Ising model on the spinel cation lattice, with J₁, J₂, J₄, J₅′ and h

The infinite spinel cation lattice has sites (1,1,−3), (3,−1,−1) of type A and (0,0,0), (2,2,0), (2,0,2), (0,2,2) of type B, repeated with periods (4,4,0), (4,0,4) and (0,4,4), with metric R² = x² + y² + z². Each site has a spin σ = ±1, and H = Σ J σᵢσⱼ − Σ h σᵢ, counting each pair once, with couplings labelled by symmetry class.

class | R² | example | pairs per site
1 | 8 | (0,0,0) to (2,2,0), B–B | 2
2 | 11 | (−3,1,1) to (0,0,0), A–B | 4
4 | 24 | (0,0,0) to (4,−2,2), B–B | 4
5′ | 27 | (3,3,3) to (0,0,0), A–B, Δz = ±3 | 4/3

Bound the ground-state energy per site, E₀, for (J₁, J₂, J₄, J₅′, h) = (8, −3, −3, −2, 7), (4, −3, 1, 1, 8), (10, 1, −3, 2, 6), (−3, 1, −1, −1, 6), (3, 3, 1, 1, 5) and (8, 1, 7, −5, 50).

With spatial averages M = ⟨σ⟩ and C = ⟨σᵢσⱼ⟩, the energy per site is E = 2J₁C₁ + 4J₂C₂ + 4J₄C₄ + (4/3)J₅′C₅′ − (1/3)hM_A − (2/3)hM_B. An inequality that holds in every state of a small cluster can be averaged over all the cluster's symmetry images. That makes it a linear constraint on these moments in any configuration, periodic or not. Below, a, b, c, … are the values on a cluster's sites, in order, and brackets give the classes of their pairs. Each step adds a constraint that the last optimum violates, and minimizes E again. The steps were picked from a wider search, with the final certificate known.

For (8, −3, −3, −2, 7), E = −(7/3)M_A − (14/3)M_B + 16C₁ − 12C₂ − 12C₄ − (8/3)C₅′. Term by term, E ≥ −149/3 at the moments (M_A, M_B, C₁, C₂, C₄, C₅′) = (1, 1, −1, 1, 1, 1).
On the pair a (0,0,0), b (2,2,0) [types BB; in class 1], L₁ = ⟨(1−a)(1−b)⟩ = 1 − 2M_B + C₁ ≥ 0. It was −2 at the last optimum; now linear programming gives E ≥ −45 at (1, 0, −1, 1, 1, 1).
On (0,0,0), (3,3,3) [types BA; in class 5′], L₂ = ⟨(1+a)(1−b)⟩ = 1 − M_A + M_B − C₅′ ≥ 0. It was −1; now E ≥ −128/3 at (0, 0, −1, 1, 1, 1).
On the triangle a (0,0,0), b (−3,1,1), c (0,2,2) [types BAB; ac in class 1; ab, bc in 2], ⟨(a−b+c)²⟩ = 3 + 2C₁ − 4C₂ ≥ 1, as the sum is odd, so L₃ = 1 + C₁ − 2C₂ ≥ 0. It was −2; now E ≥ −92/3 at (0, 0, −1, 0, 1, 1).
On (0,0,0), (2,2,0), (4,−2,2) [types BBB; ab in 1; ac, bc in 4], (a+b−c)² ≥ 1 gives L₄ = 1 + C₁ − 2C₄ ≥ 0. It was −2; now E ≥ −56/3 at (0, 0, −1, 0, 0, 1).
On (0,0,0), (2,2,0), (−1,−1,3) [types BBA; ab in 1; ac in 2; bc in 5′], (a+b−c)² ≥ 1 gives L₅ = 1 + C₁ − C₂ − C₅′ ≥ 0. It was −1; now E ≥ −55/3 at (1, 0, −1, 0, 0, 0).
On (0,0,0), (2,2,0), (2,0,2) [types BBB; all pairs in class 1], (a+b+c)² ≥ 1 gives L₆ = 1 + 3C₁ ≥ 0. It was −2; now E ≥ −163/9 at (1, 1/3, −1/3, 1/3, 1/3, 1/3).
On the regular tetrahedron a (0,0,0), b (2,2,0), c (2,0,2), d (0,2,2) [types BBBB; all pairs in class 1], ⟨(a+b+c+d−1)²⟩ = 5 − 8M_B + 12C₁ ≥ 1, so L₇ = 1 − 2M_B + 3C₁ ≥ 0. It was −2/3; now E ≥ −18 at (1, 1/2, 0, 1/2, 1/2, 1/2).
The certificate is E + 18 = (10/3)L₁ + (7/3)L₂ + (35/6)L₃ + 6L₄ + (1/3)L₅ + (1/6)L₇, in which no term is negative. From above, a search of periodic cells suggests σ = −1 only at (2,4,−2), (0,0,0), (4,−2,2), (−2,2,4), with periods (8,0,0), (0,8,0), (0,0,8) (24-site cell). Per cell 24 of 48, 24 of 96, 24 of 96 and 8 of 32 pairs are antiparallel, which matches the optimum, so E₀ = −18.
Relative to the ordering energy (a uniformly random configuration’s energy minus this one’s), 18, the gap went 176%, 150%, 137%, 70%, 3.7%, 1.9%, 0.62%, 0, and dropping one constraint reopens it to 8.0% (L₁), 27% (L₃), 33% (L₄), 0.93% (L₅) or 0.62% (L₇). Dropping just L₂ costs nothing. For general couplings the multipliers are (2h − 3J₁ − 3J₂ − 3J₄ − J₅′)/3 on L₁, h/3 on L₂, (4J₅′ + h − 12J₂)/6 on L₃, −2J₄ on L₄, (−4J₅′ − h)/3 on L₅ and (6J₁ + 6J₂ + 6J₄ + 2J₅′ − h)/6 on L₇. Varying J₂ alone, the proof holds for −19/6 ≤ J₂ ≤ −1/12. Below −19/6 the structure is beaten by σ = +1 everywhere, with moments (1, 1, 1, 1, 1, 1).

For (4, −3, 1, 1, 8), E = −(8/3)M_A − (16/3)M_B + 8C₁ − 12C₂ + 4C₄ + (4/3)C₅′. With L₁ to L₇, E ≥ −52/3 at (1, 1, 1, 1, −1, −1).
On (0,0,0), (−3,1,1), (−2,4,2) [types BAB; ab, bc in 2; ac in 4], (a−b+c)² ≥ 1 gives L₈ = 1 − 2C₂ + C₄ ≥ 0. It was −2; now E ≥ −38/3 at (1, 1/2, 0, 1/2, 0, −1).
On the sites of L₂, L₉ = ⟨(1−a)(1−b)⟩ = 1 − M_A − M_B + C₅′ ≥ 0. It was −3/2; now E ≥ −32/3 at (1, 1/2, 0, 1/2, 0, 1/2).
The certificate is E + 32/3 = 2L₃ + 2L₇ + 4L₈ + (4/3)L₉ + (4/3)(1 − M_A). Take σ = −1 only where x + y + z ≡ 0 mod 8 (6-site cell). Per cell 6 of 12, 6 of 24, 12 of 24 and 2 of 8 pairs are antiparallel, which matches the optimum, so E₀ = −32/3.
Relative to the ordering energy, 32/3, the gap went 63%, 19%, 0, and dropping one constraint reopens it to 13% (L₃), 13% (L₇), 38% (L₈) or 19% (L₉). For general couplings the multipliers are (h − 2J₁ − 2J₂ − 4J₄ − 2J₅′)/2 on L₁, −2J₂ − 4J₄ on L₃, (6J₁ + 6J₂ + 12J₄ + 2J₅′ − h)/6 on L₇, 4J₄ on L₈, 4J₅′/3 on L₉ and (h − 4J₅′)/3 on (1 − M_A). Varying h alone, the proof holds for 8 ≤ h ≤ 20. Above 20 the structure is beaten by σ = +1 everywhere, with moments (1, 1, 1, 1, 1, 1).

For (10, 1, −3, 2, 6), E = −2M_A − 4M_B + 20C₁ + 4C₂ − 12C₄ + (8/3)C₅′. With L₁ to L₉, E ≥ −52/3 at (0, 0, −1/3, −1, 1/3, −1).
On the sites of L₃, (a+b+c)² ≥ 1 gives L₁₀ = 1 + C₁ + 2C₂ ≥ 0. It was −4/3; now E ≥ −44/3 at (0, 0, −1/3, −1/3, 1/3, −1).
On the sites of L₅, (a+b+c)² ≥ 1 gives L₁₁ = 1 + C₁ + C₂ + C₅′ ≥ 0. It was −2/3; now E ≥ −128/9 at (2/3, 0, −1/3, −1/3, 1/3, −1/3).
On the tetrahedron a (−1,3,−1), b (0,0,0), c (2,2,0), d (2,0,2) [types ABBB; bc, bd, cd in 1; ab, ac in 2; ad in 5′], ⟨(a+b+c+d−1)²⟩ = 5 − 2M_A − 6M_B + 6C₁ + 4C₂ + 2C₅′ ≥ 1, so L₁₂ = 2 − M_A − 3M_B + 3C₁ + 2C₂ + C₅′ ≥ 0. It was −2/3; now E ≥ −122/9 at (1, −1/3, −1/3, −1/3, 1/3, −1/3).
On the sites of L₇, ⟨(a+b+c+d+1)²⟩ = 5 + 8M_B + 12C₁ ≥ 1, so L₁₃ = 1 + 2M_B + 3C₁ ≥ 0. It was −2/3; now E ≥ −118/9 at (1/3, 0, −1/3, 0, 1/3, −2/3).
On a (3,−1,−1), b (0,0,0), c (2,2,0), d (2,0,2), e (0,2,2) [types ABBBB; bc, bd, be, cd, ce, de in 1; ab, ac, ad in 2; ae in 5′], ⟨(a+b+c+d+e)²⟩ = 5 + 12C₁ + 6C₂ + 2C₅′ ≥ 1, so L₁₄ = 2 + 6C₁ + 3C₂ + C₅′ ≥ 0. It was −2/3; now E ≥ −38/3 at (1, 0, −1/3, 0, 1/3, 0).
The certificate is E + 38/3 = 6L₄ + (5/3)L₇ + (4/3)L₉ + (1/3)L₁₃ + (4/3)L₁₄ + (2/3)(1 − M_A). Take σ = −1 only where 2x + y ≡ 0, 2 mod 8 (12-site cell). Per cell 16 of 24, 24 of 48, 16 of 48 and 8 of 16 pairs are antiparallel, which matches the optimum, so E₀ = −38/3.
Relative to the ordering energy, 38/3, the gap went 37%, 16%, 12%, 7.0%, 3.5%, 0, and dropping one constraint reopens it to 63% (L₄), 5.3% (L₉) or 3.5% (L₁₄). Dropping just L₇ or L₁₃ costs nothing. The simpler choice of σ = −1 only where z ≡ 2 mod 4 (6-site cell) has moments (1, 0, −1/3, 0, −1/3, 0), so the certificate's nonzero term is L₄ = 4/3, and it lies 6·(4/3) = 8 above the lower bound.

For (−3, 1, −1, −1, 6), E = −2M_A − 4M_B − 6C₁ + 4C₂ − 4C₄ − (4/3)C₅′. With L₁ to L₁₄, E ≥ −64/3 at (1, 1, 1, −1, 1, 1).
On (0,0,0), (−3,1,1) [types BA; in class 2], L₁₅ = ⟨(1−a)(1−b)⟩ = 1 − M_A − M_B + C₂ ≥ 0. It was −2; now E ≥ −52/3 at (−1, 1, 1, −1, 1, 1).
On the sites of L₂, L₁₆ = ⟨(1−a)(1+b)⟩ = 1 + M_A − M_B − C₅′ ≥ 0. It was −2; now E ≥ −46/3 at (0, 0, 1, −1, 1, 1).
On the sites of L₅, (a−b+c)² ≥ 1 gives L₁₇ = 1 − C₁ + C₂ − C₅′ ≥ 0. It was −2; now E ≥ −44/3 at (−1, 1, 1, −1, 1, −1).
The certificate is E + 44/3 = 3L₁₅ + L₁₆ + (1/3)L₁₇ + (17/3)(1 − C₁) + (2/3)(1 + C₂) + 4(1 − C₄). Take σ = −1 on type A and σ = +1 on type B. Per cell 0 of 12, 24 of 24, 0 of 24 and 8 of 8 pairs are antiparallel, which matches the optimum, so E₀ = −44/3.
Relative to the ordering energy, 44/3, the gap went 45%, 18%, 4.5%, 0, and dropping one constraint reopens it to 4.5% (L₁₇). Dropping just L₁₅ or L₁₆ costs nothing. As C₅′ = −1 − L₁₇ + (1 − C₁) + (1 + C₂), and C₅′ ≥ −1 always, any configuration within ε of E₀ has −1 ≤ C₅′ ≤ −1 + (3/2)ε.

For (3, 3, 1, 1, 5), E = −(5/3)M_A − (10/3)M_B + 6C₁ + 12C₂ + 4C₄ + (4/3)C₅′. With L₁ to L₁₇, E ≥ −13 at (−1, 1, 1, −1, −1, −1).
On the sites of L₈, (a+b+c)² ≥ 1 gives L₁₈ = 1 + 2C₂ + C₄ ≥ 0. It was −2; now E ≥ −23/3 at (1, 0, −1/3, 0, −1, 0).
On a (0,−2,−2), b (3,−1,−1), c (0,0,0), d (2,2,0), e (2,0,2) [types BABBB; ac, cd, ce, de in 1; ab, bc, bd, be in 2; ad, ae in 4], ⟨(a+b+c+d+e)²⟩ = 5 + 8C₁ + 8C₂ + 4C₄ ≥ 1, so L₁₉ = 1 + 2C₁ + 2C₂ + C₄ ≥ 0. It was −2/3; now E ≥ −15/2 at (1/2, 0, 0, −1/2, 0, −1/2).
On a (−2,0,−2), b (−2,−2,0), c (0,0,0), d (1,−3,1), e (−3,1,1), f (0,2,2) [types BBBAAB], add these lines, whose means follow the arrows:
  −(d + e) → −2M_A
  −(a + b + c + f) → −4M_B
  ab + ac + bc + cf → 4C₁
  2ef + ae + bd + be + cd + ce → 7C₂
  af + bf → 2C₄
  ad → C₅′
Over 2⁶ states the least sum is −4, so L₂₀ = 4 − 2M_A − 4M_B + 4C₁ + 7C₂ + 2C₄ + C₅′ ≥ 0. It was −1; now E ≥ −20/3 at (1, −1/2, 0, −1/2, 0, −1/2).
The certificate is E + 20/3 = (1/2)L₁₀ + (1/2)L₁₁ + (3/2)L₁₈ + (5/6)L₁₉ + (5/6)L₂₀. Take σ = −1 only where x + y + z ≡ 4 mod 8 (6-site cell). Per cell 6 of 12, 18 of 24, 12 of 24 and 6 of 8 pairs are antiparallel, which matches the optimum, so E₀ = −20/3.
Relative to the ordering energy, 20/3, the gap went 95%, 15%, 13%, 0, and dropping one constraint reopens it to 0.56% (L₁₀), 0.56% (L₁₁), 45% (L₁₈) or 13% (L₂₀). Dropping just L₁₉ costs nothing. For general couplings the multipliers are 0 on L₉, (12J₂ − 24J₄ − 4J₅′ − h)/6 on L₁₀, (8J₅′ − h)/6 on L₁₁, (6J₂ + 12J₄ + 2J₅′ − 6J₁ − h)/6 on L₁₈, (6J₁ − 6J₂ + 12J₄ − 2J₅′ − h)/6 on L₁₉ and h/6 on L₂₀. Varying h alone, the proof holds for 0 ≤ h ≤ 8.

For (8, 1, 7, −5, 50), E = −(50/3)M_A − (100/3)M_B + 16C₁ + 4C₂ + 28C₄ − (20/3)C₅′. With L₁ to L₂₀, E ≥ −179/3 at (1/2, 1/2, 0, 0, −1, 1).
On (0,0,0), (4,−2,2) [types BB; in class 4], L₂₁ = ⟨(1−a)(1−b)⟩ = 1 − 2M_B + C₄ ≥ 0. It was −1; now E ≥ −277/6 at (1, 1/8, −1/4, 1/8, −3/4, 1/8).
On (−4,2,−2), (0,0,0), (−2,4,2) [types BBB; all pairs in class 4], (a+b+c)² ≥ 1 gives L₂₂ = 1 + 3C₄ ≥ 0. It was −5/4; now E ≥ −358/9 at (1, 1/3, −1/9, 1/3, −1/3, 1/3).
On the tetrahedron a (−2,−2,0), b (0,0,0), c (2,0,2), d (0,2,2) [types BBBB; ab, bc, bd, cd in 1; ac, ad in 4], ⟨(a+b+c+d−1)²⟩ = 5 − 8M_B + 8C₁ + 4C₄ ≥ 1, so L₂₃ = 1 − 2M_B + 2C₁ + C₄ ≥ 0. It was −2/9; now E ≥ −38 at (1, 1/3, 0, 1/3, −1/3, 1/3).
On a (0,−2,−2), b (6,0,−2), c (4,2,−2), d (6,−2,0), e (0,0,0), f (2,2,0), g (4,−2,2) [types BBBBBBB; ae, bc, bd, cf, dg, ef in 1; af, bf, bg, cd, ce, eg, fg in 4; ac, ag, cg, df in a further class 6′, with R² = 32; ab, ad, be, de in a further class 7, with R² = 40], ⟨(2b+c+d+e+f+2g−a−2)²⟩ = 17 − 28M_B + 14C₁ + 22C₄ ≥ 1, so L₂₄ = 8 − 14M_B + 7C₁ + 11C₄ ≥ 0. It was −1/3; now E ≥ −782/21 at (1, 1/3, 1/21, 1/3, −1/3, 1/3).
On a (4,0,−4), b (6,0,−2), c (4,2,−2), d (4,−4,0), e (6,−2,0), f (0,0,0), g (2,2,0), k (4,−2,2), l (2,0,2) [types BBBBBBBBB], add:
  −8(a + d + f) − 16(b + c + e + g + k + l) → −120M_B
  6(be + cg + kl) + 5(ab + ac + de + dk + fg + fl) + 2(bc + ek + gl) → 54C₁
  8(bg + bk + ce + cl + el + gk) + 5(ae + ag + bd + cf + dl + fk) → 78C₄
  2(bl + ck + eg) − 2(ad + af + df) → 0, in class 6′
Over 2⁹ states the least sum is −60, so L₂₅ = 10 − 20M_B + 9C₁ + 13C₄ ≥ 0. It was −4/7; now E ≥ −326/9 at (1, 1/3, 1/9, 1/3, −1/3, 1/3).
The certificate is E + 326/9 = (20/3)L₂ + (2/9)L₈ + (40/9)L₁₅ + (14/9)L₂₂ + (16/9)L₂₅ + (50/9)(1 − M_A). Take σ = −1 only where z ≡ 0 mod 6 (18-site cell). Per cell 16 of 36, 24 of 72, 48 of 72 and 8 of 24 pairs are antiparallel, which matches the optimum, so E₀ = −326/9.
Relative to the ordering energy, 326/9, the gap went 65%, 27%, 9.8%, 4.9%, 2.8%, 0, and dropping one constraint reopens it to 8.2% (L₂), 4.9% (L₁₅), 4.4% (L₂₂) or 2.8% (L₂₅). Dropping just L₈ costs nothing. The simpler choice of σ = −1 only where x + y + z ≡ 0 mod 8 (6-site cell) has moments (1, 1/2, 0, 1/2, 0, 1/2), so the certificate's nonzero term is L₂₂ = 1, and it lies (14/9)·1 = 14/9 above the lower bound.

The searches whose results were kept took 1 s.